A ground-state bootstrap for the XZ chain in a field

Each site n ∈ ℤ has a spin ½, with Pauli matrices Xₙ, Yₙ, Zₙ, and

H = Σₙ [−XₙXₙ₊₁ − 0.5 ZₙZₙ₊₁ − 1.5 Zₙ].

Without a trial state, bound ⟨Zₙ⟩ and the energy per site, e, in every translation-invariant ground state.

Bounds are rounded outwards (lower ones down, upper ones up). Widths and percentages come from the printed bounds.

A ground state is stationary and no local operator A can lower its energy, so ⟨[H, A]⟩ = 0 and ⟨A†[H, A]⟩ ≥ 0. Here

[H, Xₙ] = 2i(−1.5Yₙ − 0.5Zₙ₋₁Yₙ − 0.5YₙZₙ₊₁),
[H, Yₙ] = 2i(1.5Xₙ − Xₙ₋₁Zₙ + 0.5Zₙ₋₁Xₙ + 0.5XₙZₙ₊₁ − ZₙXₙ₊₁),
[H, Zₙ] = 2i(Xₙ₋₁Yₙ + YₙXₙ₊₁).

A semidefinite program over locally translation-invariant density matrices on three spins gives only ⟨Zₙ⟩ ≥ −1. Each line adds one equation, or the real part of one inequality, rescaled and with its strings translated to the origin. It was picked for its gain and brevity, from up to 12 violated ones tried at that step. Its value at the previous optimum and the program's new bound follow. Any last steps that gained almost nothing are left out.
- A = 2X₁X₂ + iY₁X₂: ⟨13Z₁ + 2X₁X₂ − Z₁Z₂ − 2Z₁Z₂Z₃⟩ ≥ 6 (was −12.00), and now ⟨Zₙ⟩ ≥ 0.146.
- A = 2X₂ + iY₂ + iY₁Z₂: ⟨8Z₁ + X₁X₂ − 3Y₁Y₂ + 12Z₁Z₂ + 2X₁Z₂X₃ − Y₁Y₂Z₃ − Z₁X₂X₃⟩ ≥ 12 (was −0.93), and now ⟨Zₙ⟩ ≥ 0.427.
- A = 2X₂ + 2iY₂ − X₁Z₂: ⟨15Z₁ + 26X₁X₂ + 10Y₁Y₂ + 18Z₁Z₂ − 8X₁X₃ + 2X₁X₂Z₃ + 4X₁Z₂X₃ + 2Z₁Y₂Y₃⟩ ≥ 32 (was 28.13), and now ⟨Zₙ⟩ ≥ 0.670.
- A = Y₁X₂: ⟨2Z₁ − 3X₁X₂ + 3Y₁Y₂ + 2X₁Z₂X₃ + Y₁Y₂Z₃ − Z₁X₂X₃⟩ = 0 (was −1.62), and now ⟨Zₙ⟩ ≥ 0.747.

Starting afresh from ⟨Zₙ⟩ ≤ 1:
- A = X₁Y₂: ⟨2Z₁ − 3X₁X₂ + 3Y₁Y₂ − X₁X₂Z₃ + 2X₁Z₂X₃ + Z₁Y₂Y₃⟩ = 0 (was 2.00), and now ⟨Zₙ⟩ ≤ 0.964.

Starting afresh from e ≤ 1.431:
- A = Y₂ + 2iX₁Z₂ − Y₁Z₂: ⟨12Z₁ + 27X₁X₂ + 7Y₁Y₂ + 12Z₁Z₂ − 8X₁X₃ − 2X₁Z₂X₃ + Y₁Y₂Z₃ − 7Z₁X₂X₃⟩ ≥ 20 (was −41.10), and now e ≤ −0.687.
- A = Y₁ − 2iX₂ + 2Y₂: ⟨15Z₁ + 10X₁X₂ − 6Y₁Y₂ + 10Z₁Z₂ + 4X₁Z₂X₃ − 2Y₁Y₂Z₃ − 2Z₁X₂X₃⟩ ≥ 24 (was 1.29), and now e ≤ −1.523.
- A = Z₁ + 2X₁X₂ + 2iX₁Y₂: ⟨18Z₁ + 7X₁X₂ + 3Y₁Y₂ − 2X₁Z₂X₃ + Y₁Y₂Z₃ − Z₁X₂X₃ − 4Z₁Z₂Z₃⟩ ≥ 12 (was 7.48), and now e ≤ −1.749.

The state may be averaged over complex conjugation and over the Pauli strings that commute with H, which settles many equations. With the remaining ones that fit the window (for single strings A within it), and the inequalities of all A on k adjacent spins, the bounds are as follows. Widths are those of e, relative to the estimate |e| ≈ 2.12601 from the trial state below.

spins | k | equations | ⟨Zₙ⟩ | e | width / |e| | time
3 | 2 | 2 | 0.845 to 0.964 | −2.155 to −2.043 | 5.3% | 0.08 s
4 | 3 | 10 | 0.925 to 0.948 | −2.135 to −2.118 | 0.80% | 0.3 s
5 | 3 | 44 | 0.9317 to 0.9408 | −2.1285 to −2.1235 | 0.24% | 0.6 s
6 | 3 | 184 | 0.9342 to 0.9382 | −2.12685 to −2.1251 | 0.082% | 9 s

A matrix-product state of bond dimension 16 has ⟨Zₙ⟩ = 0.9362 and proves e ≤ −2.12601. On six spins:

conditions | ⟨Zₙ⟩
equations only | −0.761 to 0.9382
equations, k = 1 | 0.791 to 0.9382
equations, k = 2 | 0.888 to 0.9382
equations, k = 3 | 0.9342 to 0.9382
e ≤ −2.12601 only | 0.923 to 0.945
equations, k = 3, e ≤ −2.12601 | 0.9342 to 0.9364

The interval from commutators, of width 0.0040, is 5.5 times narrower than the one from the trial energy, of width 0.022. On six spins positivity alone gives e ≥ −2.12685, and commutators add nothing to these digits. Without a trial state, the best bounds are 0.9342 ≤ ⟨Zₙ⟩ ≤ 0.9382 and −2.12685 ≤ e ≤ −2.1251. They come from the first table's row for six spins. The programs' certificates are not printed.